Li₃H⁹⁺ as a centred triangle: a lower bound from the local energy, built term by term

An electron moves around these fixed nuclei, with positions (x, y, z) in bohr:
  1: charge 1 at (0, 0, 0)
  2: charge 3 at (0.6, 0, 0)
  3: charge 3 at (−0.3, 0.52, 0)
  4: charge 3 at (−0.3, −0.52, 0)
E is the ground-state energy. In atomic units, without the constant repulsion between the nuclei, H = −∇²/2 + V, where V is the sum over the nuclei of −(charge)/(distance from the nucleus). Write Δ for ∇².
A variational calculation with many Gaussians gives E ≈ −13.781 (computed). The task is to prove a lower bound without a basis set.

Terms that are alike share a coefficient, and are written as sums:
  Σ is over all the nuclei
  Σ_A is over nucleus 1
  Σ_B is over nuclei 2, 3 and 4
  Σ_K is over the pairs (1, 2), (1, 3) and (1, 4), 0.60 apart
Inside a sum, a is the electron's distance from the first nucleus and b from the second. So |∇a| = 1 and Δa = 2/a, and c = ∇a·∇b is the cosine of the angle between the directions to the two nuclei. Also r² = x² + y² + z².

The local energy of φ = exp(−S) is
  W = Hφ/φ = V + ΔS/2 − |∇S|²/2.
For any state ψ, integration by parts gives ⟨ψ|H − W|ψ⟩ = ∫|∇ψ − ψ∇φ/φ|²/2 ≥ 0, so E ≥ inf W (Barta's inequality). Here S must be finite inside the region. It may have cusps, but no kink across a surface, which would add a delta function to W. W is concave in the coefficients of S, so optimizing them is a convex problem with one constraint for each configuration, and only a few constraints are active. Adding a multiple of f to S changes W at the rate Δf/2 − ∇S·∇f. It can raise the best bound by at most its coefficient times the sum of these rates, weighted by the active constraints' Lagrange multipliers. Limits are for ε → 0⁺. Where W diverges, the constraint is that its leading coefficient is not negative, and the rates are those of that coefficient. The rates use the printed coefficients. Multipliers and optimized values are only computed. The multipliers add up to 1, apart from those where W diverges, and negligible ones are left out. “Proved” means that W ≥ the bound was verified for all configurations by interval arithmetic on boxes, with 1/r as a coordinate far away, and with each pole bounded through its coefficient. Proved bounds are rounded down, and the gaps and their percentages come from the bounds and E as printed.

Start with S = α Σ_A(a) + β Σ_B(a), a product of orbitals on all the nuclei. W's poles at the nuclei must not be negative, so α ≥ 1 and β ≥ 3. But far away all the ∇a are parallel, so |∇S|² tends to at least 100, and the best bound is only −50. S needs each cusp only near its own nucleus.

Each new term comes from a scan of simple ones, with additive constants sized from the variational calculation. Every candidate in turn is added, with all the coefficients roughly optimized, and one is picked by how close its bound comes to the computed E, with a penalty for a long formula. The other candidates shown are sampled afterwards, favouring those that gain, but leaving out any that beat it or nearly tie. Pairs of the candidates shown are tried too, though some may be skipped. A pair is kept only if it looks clearly better than those tried that include the term picked and have no tiny coefficient. The search also tries dropping a term that it added earlier, or changing any additive constant in it. These tries are reported only when they are adopted.

Round 1. About 130 candidates are tried for a term γf, including these:
  f = Σ_K((a − b)⁴), Δf = Σ_K(8(a − b)³/a − 8(a − b)³/b + 24(1 − c)(a − b)²).
  f = Σ_K((a − b)²/(a + b)²), Δf = Σ_K(4(a − b)/(a(a + b)²) − 4(a − b)/(b(a + b)²) + 4(1 − c)/(a + b)² − 4(a − b)²/(a(a + b)³) − 4(a − b)²/(b(a + b)³) + 12(1 + c)(a − b)²/(a + b)⁴).
  f = ln(Σ(1/(1 + a²))), for which, with m for the sum, ∇m = Σ((−2a/(1 + a²)²)∇a), Δm = Σ(8a²/(1 + a²)³ − 6/(1 + a²)²) and Δf = Δm/m − |∇m|²/m².
  f = Σ_B(ln(0.5 + a²)), Δf = Σ_B(6/(0.5 + a²) − 4a²/(0.5 + a²)²).
  f = ln(Σ(exp(−2.5a))), for which, with m for the sum, ∇m = Σ((−2.5 exp(−2.5a))∇a), Δm = Σ((6.25 − 5/a) exp(−2.5a)) and Δf = Δm/m − |∇m|²/m².
With all the coefficients optimized again:
  f | best γ | bound
  Σ_K((a − b)⁴) | −1.3 | −18.20
  Σ_K((a − b)²/(a + b)²) | −0.36 | −19.15
  ln(Σ(1/(1 + a²))) | no gain (meaning under about 1% of what is left to gain)
  Σ_B(ln(0.5 + a²)) | no gain
  ln(Σ(exp(−2.5a))) | −1.4 | −14.12
Keep ln(Σ(exp(−2.5a))), so that S = α Σ_A(a) + β Σ_B(a) + γ ln(Σ(exp(−2.5a))).
With γ = −1.45, β = 0.6 and α = −0.81, E ≥ −14.13 is proved, which leaves a gap of 0.35 to the computed E.
At the optimum, the active constraints are:
  (1) (0.431, 0, 0.273), 0.32 from nucleus 2: multiplier 0.36
  (2) (0.33, 0, 0), 0.27 from nucleus 2: multiplier 0.33
  (3) (0.87, 0, 0), 0.27 from nucleus 2: multiplier 0.31

Round 2. About 100 candidates are tried for a term δf, including these:
  f = Σ_B(1/(0.5 + a²)), Δf = Σ_B(8a²/(0.5 + a²)³ − 6/(0.5 + a²)²).
  f = z²/√(0.05 + r²), Δf = −7z²/((0.05 + r²)√(0.05 + r²)) + 3r²z²/((0.05 + r²)²√(0.05 + r²)) + 2/√(0.05 + r²).
  f = (x³ − 3xy²)/(0.5 + r²)², Δf = −36x³/(0.5 + r²)³ + 108xy²/(0.5 + r²)³ + 24r²x³/(0.5 + r²)⁴ − 72r²xy²/(0.5 + r²)⁴.
  f = Σ_B(a²/(0.5 + a)), Δf = Σ_B(6/(0.5 + a) − 6a/(0.5 + a)² + 2a²/(0.5 + a)³).
  f = Σ_K(ln(0.2 + ab)), Δf = Σ_K(2a/(b(0.2 + ab)) + 2b/(a(0.2 + ab)) + 2c/(0.2 + ab) − a²/(0.2 + ab)² − b²/(0.2 + ab)² − 2abc/(0.2 + ab)²).
  f = Σ_A(ln(0.2 + a²)), Δf = Σ_A(6/(0.2 + a²) − 4a²/(0.2 + a²)²).
With all the coefficients optimized again:
  f | rates at (1), (2), (3) | weighted sum | best δ | bound
  Σ_B(1/(0.5 + a²)) | −0.84, −8.7, 4.4 | −1.8 | −0.093 | −14.00
  z²/√(0.05 + r²) | −1.4, 2.5, 1.1 | 0.66 | 0.068 | −14.09
  (x³ − 3xy²)/(0.5 + r²)² | −2.3, −2.5, −4.8 | −3.1 | −0.074 | −13.98
  Σ_B(a²/(0.5 + a)) | 1.0, 5.1, −5.9 | 0.21 | 0.27 | −14.09
  Σ_K(ln(0.2 + ab)) | −1.66, 14.1, −16.8 | −1.2 | −0.11 | −14.00
  Σ_A(ln(0.2 + a²)) | −0.17, 7.6, −6.7 | 0.37 | 0.094 | −14.10
Keep (x³ − 3xy²)/(0.5 + r²)², so that S = α Σ_A(a) + β Σ_B(a) + γ ln(Σ(exp(−2.5a))) + δ(x³ − 3xy²)/(0.5 + r²)².
With δ = −0.07, γ = −1.33, β = 0.7 and α = −0.85, E ≥ −13.99 is proved, which leaves a gap of 0.21.
At the optimum, the active constraints are:
  (1) (0.61, 0.34, 0), 0.34 from nucleus 2: multiplier 0.54
  (2) (0.3, 0, 0), 0.30 from nuclei 1 and 2: multiplier 0.35
  (3) (0.78, 0, 0), 0.18 from nucleus 2: multiplier 0.11

Round 3. About 100 candidates are tried for a term ηf, including these:
  f = z²/√(0.5 + r²), Δf = −7z²/((0.5 + r²)√(0.5 + r²)) + 3r²z²/((0.5 + r²)²√(0.5 + r²)) + 2/√(0.5 + r²).
  f = Σ_B(a²/(0.5 + a)).
  f = Σ_K(ln(a + b)), Δf = Σ_K(2/(a(a + b)) + 2/(b(a + b)) − 2(1 + c)/(a + b)²).
  f = z²/√(0.05 + r²).
With all the coefficients optimized again:
  f | rates at (1), (2), (3) | weighted sum | best η | bound
  z²/√(0.5 + r²) | 1.0, 1.3, 0.95 | 1.1 | 0.089 | −13.899
  Σ_B(a²/(0.5 + a)) | −1.93, 4.87, −4.23 | 0.20 | 0.18 | −13.957
  Σ_K(ln(a + b)) | −7.36, 16.5, −11.4 | 0.55 | 0.025 | −13.974
  z²/√(0.05 + r²) | 1.4, 2.7, 1.2 | 1.8 | 0.043 | −13.907
Keep z²/√(0.5 + r²), so that S = α Σ_A(a) + β Σ_B(a) + γ ln(Σ(exp(−2.5a))) + δ(x³ − 3xy²)/(0.5 + r²)² + ηz²/√(0.5 + r²).
With η = 0.09, δ = −0.087, γ = −1.284, β = 0.74 and α = −0.878, E ≥ −13.903 is proved, which leaves a gap of 0.12.
At the optimum, the active constraints are:
  (1) (0.255, 0.437, 0.205), 0.55 from nucleus 1: multiplier 0.31
  (2) (0.25, 0, 0), 0.25 from nucleus 1: multiplier 0.31
  (3) (0, 0, 0.56), 0.56 from nucleus 1: multiplier 0.21
  (4) (0.76, 0, 0), 0.16 from nucleus 2: multiplier 0.17

Round 4. About 90 candidates are tried for a term ζf, including these:
  f = ln(0.5 Σ_A(exp(−6a)) + Σ_B(exp(−6a))).
  f = Σ_K(ln(0.05 + ab)), Δf = Σ_K(2a/(b(0.05 + ab)) + 2b/(a(0.05 + ab)) + 2c/(0.05 + ab) − a²/(0.05 + ab)² − b²/(0.05 + ab)² − 2abc/(0.05 + ab)²).
  f = Σ_K(a/(0.1 + b)), Δf = Σ_K(2/(a(0.1 + b)) − 2a/(b(0.1 + b)²) − 2c/(0.1 + b)² + 2a/(0.1 + b)³).
  f = Σ_K(ln(0.2 + ab)).
With all the coefficients optimized again:
  f | rates at (1), (2), (3), (4) | weighted sum | best ζ | bound
  ln(0.5 Σ_A(exp(−6a)) + Σ_B(exp(−6a))) | 11, −1.3, 13, −11 | 3.9 | 0.012 | −13.875
  Σ_K(ln(0.05 + ab)) | −11, 24, −16, −17 | −2.2 | −0.0031 | −13.892
  Σ_K(a/(0.1 + b)) | −2.5, 19, −3.2, −7.0 | 3.3 | 0.0016 | −13.895
  Σ_K(ln(0.2 + ab)) | −6.29, 17.4, −10.8, −9.96 | −0.52 | −0.051 | −13.873
Keep Σ_K(ln(0.2 + ab)), so that S = α Σ_A(a) + β Σ_B(a) + γ ln(Σ(exp(−2.5a))) + δ(x³ − 3xy²)/(0.5 + r²)² + ηz²/√(0.5 + r²) + ζ Σ_K(ln(0.2 + ab)).
With ζ = −0.05, η = 0.06, δ = −0.062, γ = −1.393, β = 0.67 and α = −0.634, E ≥ −13.875 is proved, which leaves a gap of 0.094.
At the optimum, the active constraints are:
  (1) (0.37, 0.3, 0.3), 0.48 from nucleus 2: multiplier 0.59
  (2) (0.3, 0, 0), 0.30 from nuclei 1 and 2: multiplier 0.25
  (3) (0.75, 0, 0), 0.15 from nucleus 2: multiplier 0.13
  (4) (0.01, 0, 0.62), 0.62 from nucleus 1: multiplier 0.03
  (5) (ε, 0, 0), on nucleus 1: εW → α − 1.5γ + 9ζ − 1 (to three digits), multiplier 0.22

Round 5. About 70 candidates are tried for a term κf, including these:
  f = Σ_B(ln(0.2 + a²)), Δf = Σ_B(6/(0.2 + a²) − 4a²/(0.2 + a²)²).
  f = 1/Σ(a), for which, with m for the sum, ∇m = Σ((1)∇a), Δm = Σ(2/a) and Δf = 2|∇m|²/m³ − Δm/m².
  f = ln(Σ(1/(0.2 + a))), for which, with m for the sum, ∇m = Σ((−1/(0.2 + a)²)∇a), Δm = Σ(2/(0.2 + a)³ − 2/(a(0.2 + a)²)) and Δf = Δm/m − |∇m|²/m².
  f = Σ_K((a − b)⁴).
  f = Σ_K(ln(a² + b²)), Δf = Σ_K(12/(a² + b²) − 4a²/(a² + b²)² − 4b²/(a² + b²)² − 8abc/(a² + b²)²).
  f = Σ_K(a/(a + b)), Δf = Σ_K(2/(a(a + b)) − 2(2 + c)/(a + b)² − 2a/(b(a + b)²) + 4a(1 + c)/(a + b)³).
  f = √(0.05 + r²), Δf = 3/√(0.05 + r²) − r²/((0.05 + r²)√(0.05 + r²)).
With all the coefficients optimized again:
  f | rates at (1), (2), (3), (4), (5) | weighted sum | best κ | bound
  Σ_B(ln(0.2 + a²)) | −3.43, 11.7, −3.26, −9.18, 0 | 0.20 | 0.017 | −13.871
  1/Σ(a) | 0.63, −1.7, 1.1, 0.87, −0.31 | 0.048 | no gain
  ln(Σ(1/(0.2 + a))) | 1.66, −1.88, 0.569, 2.28, −2.86 | 0.023 | no gain
  Σ_K((a − b)⁴) | 0.079, −0.56, −4.2, 0.69, −2.6 | −1.2 | −0.047 | −13.834
  Σ_K(ln(a² + b²)) | −9.4, 42, −22, −16, 0 | 1.6 | 0.0027 | −13.871
  Σ_K(a/(a + b)) | −1.2, 2.4, −2.0, −1.4, 5.0 | 0.69 | 0.045 | −13.856
  √(0.05 + r²) | −0.78, 3.1, −2.8, −1.7, 0 | −0.10 | −0.12 | −13.860
Keep Σ_K((a − b)⁴), so that S = α Σ_A(a) + β Σ_B(a) + γ ln(Σ(exp(−2.5a))) + δ(x³ − 3xy²)/(0.5 + r²)² + ηz²/√(0.5 + r²) + ζ Σ_K(ln(0.2 + ab)) + κ Σ_K((a − b)⁴).
With κ = −0.047, ζ = −0.06, η = 0.08, δ = −0.079, γ = −1.35, β = 0.701 and α = −0.603, E ≥ −13.836 is proved, which leaves a gap of 0.055.
At the optimum, the active constraints are:
  (1) (0.57, 0.28, 0.04), 0.28 from nucleus 2: multiplier 0.48
  (2) (0.57, 0, 0.22), 0.22 from nucleus 2: multiplier 0.19
  (3) (0, 0, 0.45), 0.45 from nucleus 1: multiplier 0.16
  (4) (0.27, 0, 0), 0.27 from nucleus 1: multiplier 0.09
  (5) (0, 0, 0.32), 0.32 from nucleus 1: multiplier 0.08
  (6) (ε, 0, 0), on nucleus 1: εW → α − 1.5γ + 9ζ − 2.59κ − 1 (to three digits), multiplier 0.31

Round 6. About 70 candidates are tried for a term νf, including these:
  f = z²/(0.5 + r²)², Δf = 2/(0.5 + r²)² − 28z²/(0.5 + r²)³ + 24r²z²/(0.5 + r²)⁴.
  f = ln(Σ(1/(0.2 + a)²)), for which, with m for the sum, ∇m = Σ((−2/(0.2 + a)³)∇a), Δm = Σ(6/(0.2 + a)⁴ − 4/(a(0.2 + a)³)) and Δf = Δm/m − |∇m|²/m².
  f = Σ_K(a/(a + b)).
  f = Σ_A(1/(0.5 + a²)), Δf = Σ_A(8a²/(0.5 + a²)³ − 6/(0.5 + a²)²).
  f = Σ_K(ln(a + b)).
  f = Σ_K(b/(0.1 + a)), Δf = Σ_K(2/(b(0.1 + a)) − 2b/(a(0.1 + a)²) − 2c/(0.1 + a)² + 2b/(0.1 + a)³).
  f = Σ_K(ab/(a + b)), Δf = Σ_K(2a/(b(a + b)) + 2b/(a(a + b)) + 2c/(a + b) − 2a(2 + c)/(a + b)² − 2b(2 + c)/(a + b)² + 4ab(1 + c)/(a + b)³).
With all the coefficients optimized again:
  f | rates at (1), (2), (3), (4), (5), (6) | weighted sum | best ν | bound
  z²/(0.5 + r²)² | 1.2, −0.73, −6.4, 3.0, −5.8, 0 | −0.78 | −0.0035 | −13.833
  ln(Σ(1/(0.2 + a)²)) | 4.0, 2.1, 4.4, −1.4, 2.9, −8.4 | 0.53 | 0.0073 | −13.831
  Σ_K(a/(a + b)) | −1.0, −1.2, −1.6, 3.7, −0.59, 5.0 | 0.87 | 0.023 | −13.822
  Σ_A(1/(0.5 + a²)) | 2.4, 1.8, 1.7, −7.3, −2.0, 0 | 0.95 | 0.012 | −13.826
  Σ_K(ln(a + b)) | −5.1, −3.2, −6.4, 17, −1.6, 5.0 | −1.1 | −0.0091 | −13.829
  Σ_K(b/(0.1 + a)) | 5.1, 5.4, 11, 0.26, 14, −180 | −49 | −0.00039 | −13.823
  Σ_K(ab/(a + b)) | −1.3, −0.54, −1.7, 3.4, −0.12, 3.0 | 0.23 | 0.035 | −13.828
Keep Σ_K(a/(a + b)), so that S = α Σ_A(a) + β Σ_B(a) + γ ln(Σ(exp(−2.5a))) + δ(x³ − 3xy²)/(0.5 + r²)² + ηz²/√(0.5 + r²) + ζ Σ_K(ln(0.2 + ab)) + κ Σ_K((a − b)⁴) + ν Σ_K(a/(a + b)).
With ν = 0.023, κ = −0.047, ζ = −0.081, η = 0.058, δ = −0.067, γ = −1.389, β = 0.719 and α = −0.587, E ≥ −13.824 is proved, which leaves a gap of 0.043.

In all, S = −0.587 Σ_A(a) + 0.719 Σ_B(a) − 1.389 ln(Σ(exp(−2.5a))) − 0.067(x³ − 3xy²)/(0.5 + r²)² + 0.058z²/√(0.5 + r²) − 0.081 Σ_K(ln(0.2 + ab)) − 0.047 Σ_K((a − b)⁴) + 0.023 Σ_K(a/(a + b))
gives E ≥ −13.824. The gap is 0.31% of the binding energy, −E.